An angle-dependent inverse-square term in three dimensions

(a) In polar coordinates in three dimensions, let K = −∇² − 2/r + V(θ)/r² with V = 1 − cos θ + 16 cos²θ (ħ²/2m = 1). Decide whether K is bounded below, and if so enclose its lowest energy E₀.
(b) As in (a), with V = 1 − 4 cos θ + 16 cos²θ.
(c) As in (a), with V = 1 − 6 cos θ + 16 cos²θ.

Bounds are rounded outwards (lower ones down, upper ones up). Gaps and percentages come from the rounded numbers as printed.

(a) Let Λ be the lowest level of the angular operator H = L² + V. The radial problem has Λ/r², so by Hardy's inequality K is bounded below if Λ > −1/4, and not if Λ < −1/4. The ground state of H has no node, so work among functions of θ alone. The angular Laplacian is Δψ = ψ″ + ψ′ cot θ, with weight sin θ. With c = cos θ ∈ [−1, 1], V = 16c² − c + 1.

For real W(θ), integrating ‖ψ′ + Wψ‖² by parts gives H = A†A + U, with A = d/dθ + W and U = V + div W − W², where div W = W′ + W cot θ. As A†A ≥ 0, Λ ≥ inf U, and a number lies under U if the difference can be written with no negative term. With W = (bc + a) sin θ, U = b²c⁴ + 2abc³ + (a² − b² + 3b + 16)c² + (−2ab + 2a − 1)c − a² − b + 1, and inf U is largest near a = 0.137 and b = −3.02. For W = (1/8 − 3c) sin θ,
  div W = −9c² + c/4 + 3 and W² = −9c⁴ + 3c³/4 + 575c²/64 − 3c/4 + 1/64
  U = 9c⁴ − 3c³/4 − 127c²/64 + 255/64
  U − 23/6 = 9c⁴ − 3c³/4 − 127c²/64 + 29/192 = 9(c² − c/24 − 1/8)² + (1/4)(c − 3/16)² + 5/3072 ≥ 0
so Λ ≥ 23/6 > 3.8333.

Take ψ = 1 − c², so that ψ′ = 2c sin θ. Averaging over the normalized measure, ⟨cⁿ⁺²⟩/⟨cⁿ⟩ = (n + 1)/(n + 3) and odd moments vanish, so ⟨c²⟩ = 1/3, ⟨c⁴⟩ = 1/5 and ⟨c⁶⟩ = 1/7. Then
  norm = ⟨c⁴ − 2c² + 1⟩ = 1/5 − 2/3 + 1 = 8/15
  kinetic = ⟨−4c⁴ + 4c²⟩ = −4/5 + 4/3 = 8/15
  potential = ⟨16c⁶ − c⁵ − 31c⁴ + 2c³ + 14c² − c + 1⟩ = 16/7 − 31/5 + 14/3 + 1 = 184/105
and Λ ≤ (8/15 + 184/105)/(8/15) = 30/7 < 4.2858.

So K is bounded below. Its Friedrichs extension has E₀ = −4/(1 + 2√(Λ + 1/4))², which increases with Λ: E₀ ≥ −4/(1 + 2√(49/12))² = −4/(1 + 7√3/3)² > −0.1574 and E₀ ≤ −4/(1 + 2√(127/28))² = −4/(1 + √889/7)² < −0.1446.

So −0.1574 ≤ E₀ ≤ −0.1446, a gap of 8.6% of the binding energy. Numerically (uncertified) E₀ ≈ −0.14812. On the same scale the lower bound misses it by 6.3%, and the upper by 2.4%.

(b) With c = cos θ ∈ [−1, 1], V = 16c² − 4c + 1.

With W = (bc + a) sin θ, U = b²c⁴ + 2abc³ + (a² − b² + 3b + 16)c² + (−2ab + 2a − 4)c − a² − b + 1, and inf U is largest near a = 0.546 and b = −3.00. For W = (9/16 − 3c) sin θ,
  div W = −9c² + 9c/8 + 3 and W² = −9c⁴ + 27c³/8 + 2223c²/256 − 27c/8 + 81/256
  U = 9c⁴ − 27c³/8 − 431c²/256 + c/2 + 943/256
  U − 7/2 = 9c⁴ − 27c³/8 − 431c²/256 + c/2 + 47/256 = 9(c² − 3c/16 − 1/8)² + (1/4)(c + 5/32)² + 151/4096 ≥ 0
so Λ ≥ 7/2 = 3.5.

Take ψ = 1 + c/4 − c², so that ψ′ = (2c − 1/4) sin θ. Averaging over the normalized measure, ⟨cⁿ⁺²⟩/⟨cⁿ⟩ = (n + 1)/(n + 3) and odd moments vanish, so ⟨c²⟩ = 1/3, ⟨c⁴⟩ = 1/5 and ⟨c⁶⟩ = 1/7. Then
  norm = ⟨c⁴ − c³/2 − 31c²/16 + c/2 + 1⟩ = 1/5 − 31/48 + 1 = 133/240
  kinetic = ⟨−4c⁴ + c³ + 63c²/16 − c + 1/16⟩ = −4/5 + 21/16 + 1/16 = 23/40
  potential = ⟨16c⁶ − 12c⁵ − 28c⁴ + 61c³/4 + 193c²/16 − 7c/2 + 1⟩ = 16/7 − 28/5 + 193/48 + 1 = 2867/1680
and Λ ≤ (23/40 + 2867/1680)/(133/240) = 3833/931 < 4.1171.

So K is bounded below. Its Friedrichs extension has E₀ = −4/(1 + 2√(Λ + 1/4))², which increases with Λ: E₀ ≥ −4/(1 + 2√(15/4))² = −4/(1 + √15)² > −0.1685 and E₀ ≤ −4/(1 + 2√(16263/3724))² < −0.1491.

So −0.1685 ≤ E₀ ≤ −0.1491, a gap of 12% of the binding energy. Numerically (uncertified) E₀ ≈ −0.15644. On the same scale the lower bound misses it by 7.7%, and the upper by 4.7%.

(c) With c = cos θ ∈ [−1, 1], V = 16c² − 6c + 1.

With W = (bc + a) sin θ, U = b²c⁴ + 2abc³ + (a² − b² + 3b + 16)c² + (−2ab + 2a − 6)c − a² − b + 1, and inf U is largest near a = 0.816 and b = −2.98. For W = (4/5 − 3c) sin θ,
  div W = −9c² + 8c/5 + 3 and W² = −9c⁴ + 24c³/5 + 209c²/25 − 24c/5 + 16/25
  U = 9c⁴ − 24c³/5 − 34c²/25 + 2c/5 + 84/25
  U − 19/6 = 9c⁴ − 24c³/5 − 34c²/25 + 2c/5 + 29/150 = 9(c² − 4c/15 − 1/8)² + (1/4)(c − 2/5)² + 61/4800 ≥ 0
so Λ ≥ 19/6 > 3.1666.

Take ψ = 1 + c/3 − 2c²/3, so that ψ′ = (4c/3 − 1/3) sin θ. Averaging over the normalized measure, ⟨cⁿ⁺²⟩/⟨cⁿ⟩ = (n + 1)/(n + 3) and odd moments vanish, so ⟨c²⟩ = 1/3, ⟨c⁴⟩ = 1/5 and ⟨c⁶⟩ = 1/7. Then
  norm = ⟨4c⁴/9 − 4c³/9 − 11c²/9 + 2c/3 + 1⟩ = 4/45 − 11/27 + 1 = 92/135
  kinetic = ⟨−16c⁴/9 + 8c³/9 + 5c²/3 − 8c/9 + 1/9⟩ = −16/45 + 5/9 + 1/9 = 14/45
  potential = ⟨64c⁶/9 − 88c⁵/9 − 148c⁴/9 + 158c³/9 + 97c²/9 − 16c/3 + 1⟩ = 64/63 − 148/45 + 97/27 + 1 = 2192/945
and Λ ≤ (14/45 + 2192/945)/(92/135) = 1243/322 < 3.8603.

So K is bounded below. Its Friedrichs extension has E₀ = −4/(1 + 2√(Λ + 1/4))², which increases with Λ: E₀ ≥ −4/(1 + 2√(41/12))² = −4/(1 + √123/3)² > −0.1814 and E₀ ≤ −4/(1 + 2√(2647/644))² < −0.1565.

So −0.1814 ≤ E₀ ≤ −0.1565, a gap of 15% of the binding energy. Numerically (uncertified) E₀ ≈ −0.16921. On the same scale the lower bound misses it by 7.2%, and the upper by 7.5%.